A massless particle in a harmonic trap with a soft Coulomb centre: local-energy bounds for a nonlocal operator

In the continuum in three dimensions (ħ = c = 1), H = |p| + V(r), where |p| = √(−∇²) and V = r²/2 + 10/√(1 + r²). Bound the lowest level E for ℓ = 0, ℓ = 1 and ℓ = 3. Gaps are relative to the kinetic energy.

Bounds are rounded outwards (lower ones down, upper ones up). Gaps come from the printed numbers.

Dividing out r^ℓ turns each sector into the radial problem in D = 3 + 2ℓ dimensions. The kernel of |p| is negative off the diagonal, so Barta's inequality survives: E ≥ inf L, with L = V + (|p|ψ)/ψ, for any positive ψ. Take ψ = z^h Q(z), with z = a²/(a² + r²), h = (D + 1)/2 and a polynomial Q. Since z^h is the Poisson kernel, |p| acts on it by a derivative in a, and further derivatives give |p|z^(h+j) = z^h Tⱼ(z)/a, with T₀ = 2hz − 1 and Tⱼ₊₁ = Tⱼ + [Tⱼ/2 − (1 − z)(hTⱼ + zTⱼ′)]/(h + j). For each number of terms, a is chosen anew and linear programs choose Q, which is rounded to integers, and interval arithmetic proves each infimum. The tables show L at a few radii, the Ritz upper bound from the same functions, and the gap between the two bounds.

For ℓ = 0, D = 3, and the recursion starts with T₀ = −1 + 4z, T₁ = −1/4 − 2z + 6z², T₂ = −1/8 − z/2 − 3z² + 8z³ and T₃ = −5/64 − z/4 − 3z²/4 − 4z³ + 10z⁴.
- a = 3 and Q = 1 give L = V + (−1 + 4z)/3 ≥ 7.06, tightest at r ≈ 2.0. This ψ has ⟨|p|⟩ = 1/2 and ⟨V⟩ ≈ 8.88873.
- a = 2 and Q = 7 − 6z give L = V + (−11 + 80z − 72z²)/(4Q) ≥ 7.15, tightest at r ≈ 2.1.
- a = 1.5 and Q = 10 − 22z + 13z² give L = V + (−49 + 620z − 1368z² + 832z³)/(12Q) ≥ 7.25, tightest at r ≈ 2.1.
- a = 4 and Q = 20 − 105z + 177z² − 91z³ give L = V + (−561 + 14352z − 69936z² + 113920z³ − 58240z⁴)/(256Q) ≥ 7.39, tightest at r ≈ 2.0.
- a = 2.5 and Q = 86 − 882z + 3329z² − 5505z³ + 4151z⁴ − 1177z⁵ give L ≥ 7.556, tightest at r ≈ 2.1.
terms | L(0.4) | L(1.2) | L(2.5) | L(5) | L(12) | lower | upper | gap | lower bound's time
1 | 10.341 | 7.938 | 7.292 | 14.481 | 72.58 | 7.06 | 9.3888 | 285% | 7 ms
2 | 9.234 | 7.981 | 7.336 | 14.407 | 72.51 | 7.15 | 8.4279 | 157% | 80 ms
3 | 10.891 | 7.653 | 7.407 | 14.394 | 72.49 | 7.25 | 8.0356 | 96% | 0.1 s
4 | 8.389 | 7.862 | 7.524 | 13.154 | 72.93 | 7.39 | 7.8615 | 58% | 0.2 s
6 | 8.187 | 7.564 | 7.589 | 13.770 | 72.87 | 7.556 | 7.6210 | 8.0% | 1 s
With up to eight terms Ritz reaches 7.6097, which leaves a gap of 6.6% of the kinetic energy, itself about 0.816.

For ℓ = 1, D = 5, and the recursion starts with T₀ = −1 + 6z, T₁ = −1/6 − 2z + 8z², T₂ = −1/16 − 3z/8 − 3z² + 10z³ and T₃ = −1/32 − 3z/20 − 3z²/5 − 4z³ + 12z⁴.
- a = 3 and Q = 1 give L = V + (−1 + 6z)/3 ≥ 7.51, tightest at r ≈ 2.1. This ψ has ⟨|p|⟩ = 5/6 and ⟨V⟩ ≈ 8.4226.
- a = 2 and Q = 7 − 6z give L = V + (−3 + 27z − 24z²)/Q ≥ 7.56, tightest at r ≈ 2.2.
- a = 1.5 and Q = 5 − 13z + 9z² give L = V + (−163 + 2526z − 6288z² + 4320z³)/(72Q) ≥ 7.66, tightest at r ≈ 1.1 and 2.2.
- a = 4 and Q = 26 − 125z + 195z² − 95z³ give L = V + (−1381 + 33324z − 146688z² + 223680z³ − 109440z⁴)/(384Q) ≥ 7.78, tightest at r ≈ 2.1.
- a = 2.5 and Q = 165 − 1661z + 6208z² − 10349z³ + 7948z⁴ − 2308z⁵ give L ≥ 7.918, tightest at r ≈ 2.3.
terms | L(0.4) | L(1.2) | L(2.5) | L(5) | L(12) | lower | upper | gap | lower bound's time
1 | 11.00 | 8.51 | 7.69 | 14.66 | 72.61 | 7.51 | 9.256 | 147% | 6 ms
2 | 9.99 | 8.62 | 7.67 | 14.50 | 72.50 | 7.56 | 8.457 | 75% | 60 ms
3 | 13.88 | 7.74 | 7.76 | 14.48 | 72.47 | 7.66 | 8.257 | 50% | 0.1 s
4 | 8.81 | 8.27 | 7.87 | 14.54 | 72.95 | 7.78 | 8.123 | 29% | 0.2 s
6 | 8.909 | 7.943 | 7.930 | 14.448 | 72.88 | 7.918 | 7.9633 | 3.8% | 1.2 s
With up to eight terms Ritz reaches 7.9550, which leaves a gap of 3.1% of the kinetic energy, itself about 1.19.

For ℓ = 3, D = 9, and the recursion starts with T₀ = −1 + 10z, T₁ = −1/10 − 2z + 12z², T₂ = −1/40 − z/4 − 3z² + 14z³ and T₃ = −1/112 − z/14 − 3z²/7 − 4z³ + 16z⁴.
- a = 2.5 and Q = 1 give L = V + (−2 + 20z)/5 ≥ 8.39, tightest at r ≈ 2.3. This ψ has ⟨|p|⟩ = 9/5 and ⟨V⟩ ≈ 7.2889.
- a = 5 and Q = 19 − 60z + 48z² give L = V + (−71 + 1490z − 4320z² + 3360z³)/(25Q) ≥ 8.55, tightest at r ≈ 2.2.
- a = 4 and Q = 20 − 94z + 143z² − 68z³ give L = V + (−3799 + 99990z − 427800z² + 636720z³ − 304640z⁴)/(1120Q) ≥ 8.61, tightest at r ≈ 2.1.
- a = 2.5 and Q = 206 − 2144z + 8300z² − 14492z³ + 11722z⁴ − 3588z⁵ give L ≥ 8.71, tightest at r ≈ 2.5.
- With two terms the search removed under 15% of the error, so no bound is listed.
terms | L(0.5) | L(1.5) | L(2.5) | L(6) | L(15) | lower | upper | gap | lower bound's time
1 | 12.52 | 9.21 | 8.44 | 19.84 | 112.9 | 8.39 | 9.089 | 36% | 6 ms
3 | 11.66 | 9.01 | 8.62 | 20.38 | 113.3 | 8.55 | 9.296 | 38% | 0.1 s
4 | 10.12 | 8.87 | 8.68 | 20.42 | 113.2 | 8.61 | 8.813 | 10% | 0.2 s
6 | 11.456 | 8.719 | 8.711 | 20.39 | 113.2 | 8.71 | 8.7438 | 1.7% | 1.2 s
With up to eight terms Ritz reaches 8.7381, which leaves a gap of 1.4% of the kinetic energy, itself about 1.94.

The step from ℓ = 0 to ℓ = 1 is between 0.308 and 0.399.